Where Temple's bound loses for ¹Σg⁺, ³Σu⁺ and ¹Σu⁺ in two electrons on four charges 3/2 (line with spacings R, 2R and R, R = 1.5 bohr)

Two electrons move in the continuum around fixed point charges: X(1), X(2), X(3) and X(4) lie on a line in that order, with spacings R, 2R and R, where R = 1.5. In atomic units Ĥ = h₁ + h₂ + 1/r₁₂, with h = −∇²/2 − (3/2)/r_X(1) − (3/2)/r_X(2) − (3/2)/r_X(3) − (3/2)/r_X(4). Energies omit the Coulomb energy among the centres, 2·(9/4)/1.5 + (9/4)/3 + 2·(9/4)/4.5 + (9/4)/6 = 5.125. The point group is D∞h, of whose rotations about the z axis only multiples of 45° are used to sort the states. In each of the sectors ¹Σg⁺ (totally symmetric), ³Σu⁺ (transforming like z) and ¹Σu⁺, the levels are E₀ ≤ E₁ ≤ …, with each multiplet counted once. How is a trial function's residual spread over kinetic energy, and what does weighting it gain?

Bounds are rounded outwards (lower ones and ρ down, upper ones up), and gaps and percentages come from the printed numbers. Gaps, w and w·m are rounded up, and shares of ‖r‖² down.

Certified lower bounds on the levels of h include −3.0908 (1σg), −3.0483 (1σu), −2.3321 (2σg) and −2.1812 (2σu). Their sums bound the levels of Ĥ, as the repulsion is positive. Bazley's projection, 1/r₁₂ ≥ (Q r₁₂ Q)⁻¹ with Q spanned by the pairs of 28 orbitals, restores part of it:

sector | some low configurations without repulsion | Bazley's E₀ ≥ | Bazley's E₁ ≥
¹Σg⁺ | (1σg)² −6.1816, (1σu)² −6.0966, 1σg 2σg −5.4229 | −5.8891 | −5.3654
³Σu⁺ | 1σg 1σu −6.1391, 1σu 2σg −5.3804, 1σg 2σu −5.2720 | −5.8866 | −5.0743
¹Σu⁺ | 1σg 1σu −6.1391, 1σu 2σg −5.3804, 1σg 2σu −5.2720 | −5.3733 | −5.0820

For a normalized ψ of K symmetrized correlated Gaussians, λ = ⟨Ĥ⟩ is an upper bound and r = (Ĥ − λ)ψ is the residual. If λ < ρ ≤ E₁, then (Ĥ − E₀)(Ĥ − ρ) ≥ 0, which gives Temple's E₀ ≥ λ − ‖r‖²/(ρ − λ). Even with half its kinetic energy, h is certified to stay above −5.1. So with T the electrons' kinetic energy and any s > 0, Ĥ + c ≥ (T + s)/2 for c = 10.2 + s/2. Dividing the product by Ĥ + c discounts the residual's short wavelengths, and gives the weighted bound E₀ ≥ λ − μ(ρ + c)/(ρ − λ) for a certified μ ≥ 2⟨r|(T + s)⁻¹|r⟩. Both norms are rounded up far enough to cover the rounding of λ.

Both norms come from m(t) = ⟨r|exp(−tT)|r⟩, in which kinetic energies above about 1/t are damped: ‖r‖² = m(0), and μ must be at least 2∫exp(−st)m(t)dt over t > 0. That integrand is convex, so trapezoids overestimate it, and any μ ≥ Σ w·m will do. The weight w is exp(−st) times the lengths of the intervals beside t, with 2/s for the unbounded one. Each sector's first table has m for several bases, and that sum for the largest, all rounded up. Its second compares some smaller bases' gaps with their error, estimated by the height δ of their λ above the best one.

¹Σg⁺ has ρ = −5.366, s = 2 and c = 11.2:

t | m, K = 16 | m, K = 64 | m, K = 256 | w | w·m
0 | 1.03 | 0.243 | 0.0387 | 5.00×10⁻⁶ | 1.94×10⁻⁷
5×10⁻⁶ | not computed | not computed | 0.00180 | 2.00×10⁻⁵ | 3.60×10⁻⁸
2×10⁻⁵ | not computed | not computed | 0.000667 | 9.50×10⁻⁵ | 6.34×10⁻⁸
0.0001 | not computed | 0.0286 | 0.000217 | 0.000480 | 1.05×10⁻⁷
0.0005 | 0.324 | 0.00929 | 7.05×10⁻⁵ | 0.00190 | 1.34×10⁻⁷
0.002 | 0.140 | 0.00298 | 2.65×10⁻⁵ | 0.00947 | 2.51×10⁻⁷
0.01 | 0.0441 | 0.000860 | 7.54×10⁻⁶ | 0.0471 | 3.56×10⁻⁷
0.05 | 0.00942 | 0.000203 | 1.47×10⁻⁶ | 0.172 | 2.53×10⁻⁷
0.2 | 0.00202 | 3.11×10⁻⁵ | 2.00×10⁻⁷ | 0.637 | 1.28×10⁻⁷
1 | 0.000167 | 2.48×10⁻⁶ | 1.21×10⁻⁸ | 0.244 | 2.96×10⁻⁹

The sum is at most 1.53×10⁻⁶. With μ = 1.53×10⁻⁶ and λ = −5.8859210 the gap is 1.53×10⁻⁶·5.834/0.5199210 ≤ 0.0000172, against Temple's 0.0387/0.5199210 ≤ 0.0745. So E₀ ∈ [−5.8859382, −5.8859210].

K | λ | δ | ‖r‖² | μ | Temple gap/δ | weighted gap/δ
1 | −5.505 | 0.381 | 3.61 | 0.522 | 68 | 58
2 | −5.702 | 0.184 | 3.85 | 0.342 | 62 | 32
4 | −5.820 | 0.0659 | 2.75 | 0.110 | 92 | 21
8 | −5.868 | 0.0179 | 2.10 | 0.0366 | 234 | 24
16 | −5.8823 | 0.00362 | 1.03 | 0.00750 | 551 | 23

³Σu⁺ has ρ = −5.075, s = 2 and c = 11.2:

t | m, K = 16 | m, K = 64 | m, K = 256 | w | w·m
0 | 1.02 | 0.195 | 0.0290 | 1.00×10⁻⁶ | 2.90×10⁻⁸
1×10⁻⁶ | not computed | not computed | 0.00325 | 5.00×10⁻⁶ | 1.63×10⁻⁸
5×10⁻⁶ | not computed | not computed | 0.000851 | 1.90×10⁻⁵ | 1.62×10⁻⁸
2×10⁻⁵ | not computed | 0.0504 | 0.000325 | 9.50×10⁻⁵ | 3.09×10⁻⁸
0.0001 | not computed | 0.0194 | 0.000103 | 0.000480 | 4.95×10⁻⁸
0.0005 | 0.310 | 0.00715 | 3.47×10⁻⁵ | 0.00190 | 6.60×10⁻⁸
0.002 | 0.130 | 0.00237 | 1.32×10⁻⁵ | 0.00947 | 1.26×10⁻⁷
0.01 | 0.0401 | 0.000587 | 4.13×10⁻⁶ | 0.0471 | 1.95×10⁻⁷
0.05 | 0.00818 | 0.000113 | 8.45×10⁻⁷ | 0.172 | 1.46×10⁻⁷
0.2 | 0.00164 | 1.71×10⁻⁵ | 1.12×10⁻⁷ | 0.637 | 7.14×10⁻⁸
1 | 0.000139 | 8.84×10⁻⁷ | 5.05×10⁻⁹ | 0.244 | 1.24×10⁻⁹

The sum is at most 7.48×10⁻⁷. With μ = 7.48×10⁻⁷ and λ = −5.88374401 the gap is 7.48×10⁻⁷·6.125/0.80874401 ≤ 0.00000567, against Temple's 0.0290/0.80874401 ≤ 0.0359. So E₀ ∈ [−5.88374968, −5.88374401].

K | λ | δ | ‖r‖² | μ | Temple gap/δ | weighted gap/δ
4 | −5.820 | 0.0637 | 2.77 | 0.109 | 58 | 14
8 | −5.867 | 0.0167 | 2.09 | 0.0355 | 158 | 16
16 | −5.8808 | 0.00294 | 1.02 | 0.00672 | 431 | 17
32 | −5.88330 | 0.000444 | 0.459 | 0.00107 | 1279 | 18
64 | −5.883700 | 4.40×10⁻⁵ | 0.195 | 0.000113 | 5480 | 19

¹Σu⁺ has ρ = −5.082, s = 2 and c = 11.2:

t | m, K = 16 | m, K = 64 | m, K = 256 | w | w·m
0 | 1.58 | 0.350 | 0.0521 | 5.00×10⁻⁶ | 2.61×10⁻⁷
5×10⁻⁶ | not computed | not computed | 0.00661 | 2.00×10⁻⁵ | 1.33×10⁻⁷
2×10⁻⁵ | not computed | not computed | 0.00248 | 9.50×10⁻⁵ | 2.36×10⁻⁷
0.0001 | not computed | 0.0896 | 0.000769 | 0.000480 | 3.70×10⁻⁷
0.0005 | not computed | 0.0342 | 0.000223 | 0.00190 | 4.24×10⁻⁷
0.002 | 0.438 | 0.0120 | 8.32×10⁻⁵ | 0.00947 | 7.88×10⁻⁷
0.01 | 0.129 | 0.00314 | 2.57×10⁻⁵ | 0.0471 | 1.22×10⁻⁶
0.05 | 0.0274 | 0.000650 | 6.07×10⁻⁶ | 0.172 | 1.05×10⁻⁶
0.2 | 0.00518 | 0.000102 | 1.07×10⁻⁶ | 0.637 | 6.82×10⁻⁷
1 | 0.000351 | 5.59×10⁻⁶ | 6.95×10⁻⁸ | 0.244 | 1.70×10⁻⁸

The sum is at most 5.19×10⁻⁶. With μ = 5.19×10⁻⁶ and λ = −5.316039 the gap is 5.19×10⁻⁶·6.118/0.234039 ≤ 0.000136, against Temple's 0.0521/0.234039 ≤ 0.223. So E₀ ∈ [−5.316175, −5.316039].

K | λ | δ | ‖r‖² | μ | Temple gap/δ | weighted gap/δ
2 | −5.108 | 0.208 | 3.31 | 0.326 | 612 | 369
4 | −5.236 | 0.0800 | 2.87 | 0.128 | 233 | 64
8 | −5.282 | 0.0340 | 2.06 | 0.0473 | 303 | 43
16 | −5.306 | 0.0100 | 1.58 | 0.0217 | 705 | 59

At most 2.72 m(t) of ‖r‖² can lie at kinetic energies T < 1/t, so the rest lies higher. That share is shown for the largest basis, using a lower bound on its ‖r‖². The table also gives the factors by which the error and the two norms fall as K grows, and the enclosure's width relative to the ionization energy (the ion's ground energy, from a separate trial function, less this level's upper bound: −3.090 + 5.885 = 2.795 for ¹Σg⁺, −3.090 + 5.883 = 2.793 for ³Σu⁺, −3.090 + 5.316 = 2.226 for ¹Σu⁺).

sector | share of ‖r‖² | K | δ falls by | μ by | ‖r‖² by | width | seconds for the largest basis
¹Σg⁺ | 1 − 2.72·0.00180/0.0385 ≥ 87% at T > 200000 | 4 → 16 | 18 | 15 | 2.7 | 0.00062% | 94
³Σu⁺ | 1 − 2.72·0.000851/0.0288 ≥ 91% at T > 200000 | 16 → 64 | 67 | 59 | 5.2 | 0.00020% | 99
¹Σu⁺ | 1 − 2.72·0.00248/0.0519 ≥ 87% at T > 50000 | 4 → 16 | 8.0 | 5.9 | 1.8 | 0.0061% | 95